Band bottom of a rhombohedral array of antidots with space group R3̄m

A particle in the infinite continuum has H = −∇²/(4π²) + V. The cell is spanned by two unit vectors 120° apart and a perpendicular one of length 3, with extra translations (2/3, 1/3, 1/3) and (1/3, 2/3, 2/3). With centres in fractional coordinates, V = 1 in balls of radius 0.24 centred at (0, 0, 7/30) and (0, 0, 23/30); and V = 0 elsewhere. Bound its least energy E₀.

Bounds are rounded outwards (lower ones down, upper ones up), and each term in a sum's upper bound is rounded up. Percentage widths come from the printed numbers.

The balls fill f = 6×(4π/3)×0.24³/(3×√3/2) ≈ 0.133728 of the cell. So ⟨V⟩ ≈ 0.133728, its variance is σ² ≈ 0.1158, and 0 ≤ E₀ ≤ 0.1338. Wave vectors are listed in the reciprocal basis, so exp(2πi G·r) is periodic for integers G = (h, j, l) with j + l − h divisible by 3, and |G|² = (4/3)[h² + hj + j² + (1/12)l²]. The ground state is periodic, and every wave but the constant has kinetic energy t = |G|² ≥ 1. Temple's bound is ⟨V⟩ − σ²/(1 − ⟨V⟩) ≥ 0.000, no better than min V. Capping all those t at 1 lowers H to 1 + V minus the projector on the constant. So E is a lower bound if 1 + V − E is positive, with harmonic mean at least 1. At E = 0.0692 that mean is 1/(0.133728/1.9308 + 0.866272/0.9308) ≈ 1.00006.

The Fourier coefficients are V(G) = V f F S, where F = 3(sin x − x cos x)/x³ at x = 2π|G| × radius, and S is the mean of exp(−2πi G·r) over the centres. Let w sum |V(G)|² over a set of equivalent G, so that by Parseval the w total σ². Off the constant, H ≥ t, so by the Schur complement any E below 1 with Σ w/(t − E) ≤ ⟨V⟩ − E is a lower bound. Try E = 0.0883, with F and w calculated from unrounded values:

G | count | t | x | F | S | w | w/(t − 0.0883) ≤
(0, 0, 3) | 2 | 1 | 1.51 | 0.790 | −0.309 | 0.00213 | 0.00234
(1, 0, 1) | 6 | 13/9 | 1.81 | 0.708 | 0.105 | 0.000587 | 0.00044
(0, 1, 2) | 6 | 16/9 | 2.01 | 0.650 | −0.978 | 0.043365 | 0.02567
(1, 0, 4) | 6 | 28/9 | 2.66 | 0.450 | 0.914 | 0.018106 | 0.00599
(1, 1, 0) | 6 | 4 | 3.02 | 0.341 | 1 | 0.01247 | 0.00319
(0, 0, 6) | 2 | 4 | 3.02 | 0.341 | −0.809 | 0.00272 | 0.00070
(0, 1, 5) | 6 | 37/9 | 3.06 | 0.329 | 0.5 | 0.002896 | 0.00072
(1, 1, 3) | 12 | 5 | 3.37 | 0.239 | −0.309 | 0.00117 | 0.00024

The remaining 0.03236, or 28% of σ², has t ≥ 49/9 and adds at most 0.00605. The total, 0.04534, is under ⟨V⟩ − E ≥ 0.04542, so E₀ ≥ 0.0883, which beats 0.0692.

Now keep all waves below t = Λ, and write [g] for a function's matrix in them. Schur's bound subtracts ([V²] − [V]²)/(Λ − E) from [V]. Capping the kinetic energy at Λ replaces [V] by [1/(Λ + V − E)]⁻¹ − Λ + E, since a positive g is at least [1/g]⁻¹. Either way, E is a lower bound if t plus that matrix has no eigenvalue below E.

waves | Λ | Ritz (upper) | Schur | capped | width/(⟨V⟩ − E₀) | time
1 | 1 | 0.134 | 0.015 | 0.069 | 211% | 4 ms
15 | 28/9 | 0.111 | 0.093 | 0.096 | 49% | 5 ms
53 | 52/9 | 0.1039 | 0.0997 | 0.1000 | 13% | 9 ms
139 | 12 | 0.1035 | 0.1017 | 0.1017 | 5.8% | 32 ms
405 | 208/9 | 0.10295 | 0.10239 | 0.10241 | 1.7% | 0.3 s
1009 | 385/9 | 0.10285 | 0.10263 | 0.10263 | 0.71% | 2.3 s

So 0.10263 ≤ E₀ ≤ 0.10285. The table's percentages take ⟨V⟩ − E₀ as 0.030878. From 139 waves on, the width falls about as Λ^−1.7. The Ritz state has kinetic energy 0.024, and 7.9% of its weight in the balls, which fill 13%.

Second-order perturbation theory has Σw/t ≈ 0.00213 + 0.00041 + 0.02439 + 0.00582 + 0.00312 + 0.00068 + 0.00070 + 0.00023, plus at most 0.00595. Its energy, in [0.0902, 0.0963], is provably too low.

At other strengths:

V scaled by | ⟨V⟩ | capped, one wave | E₀ from 405 waves
−1 | −0.1337 | −0.3657 | [−0.1854, −0.1843]
0.25 | 0.0334 | 0.0273 | [0.03110, 0.03115]
1 | 0.1337 | 0.0692 | [0.10241, 0.10295]
4 | 0.5349 | 0.1093 | [0.2374, 0.2420]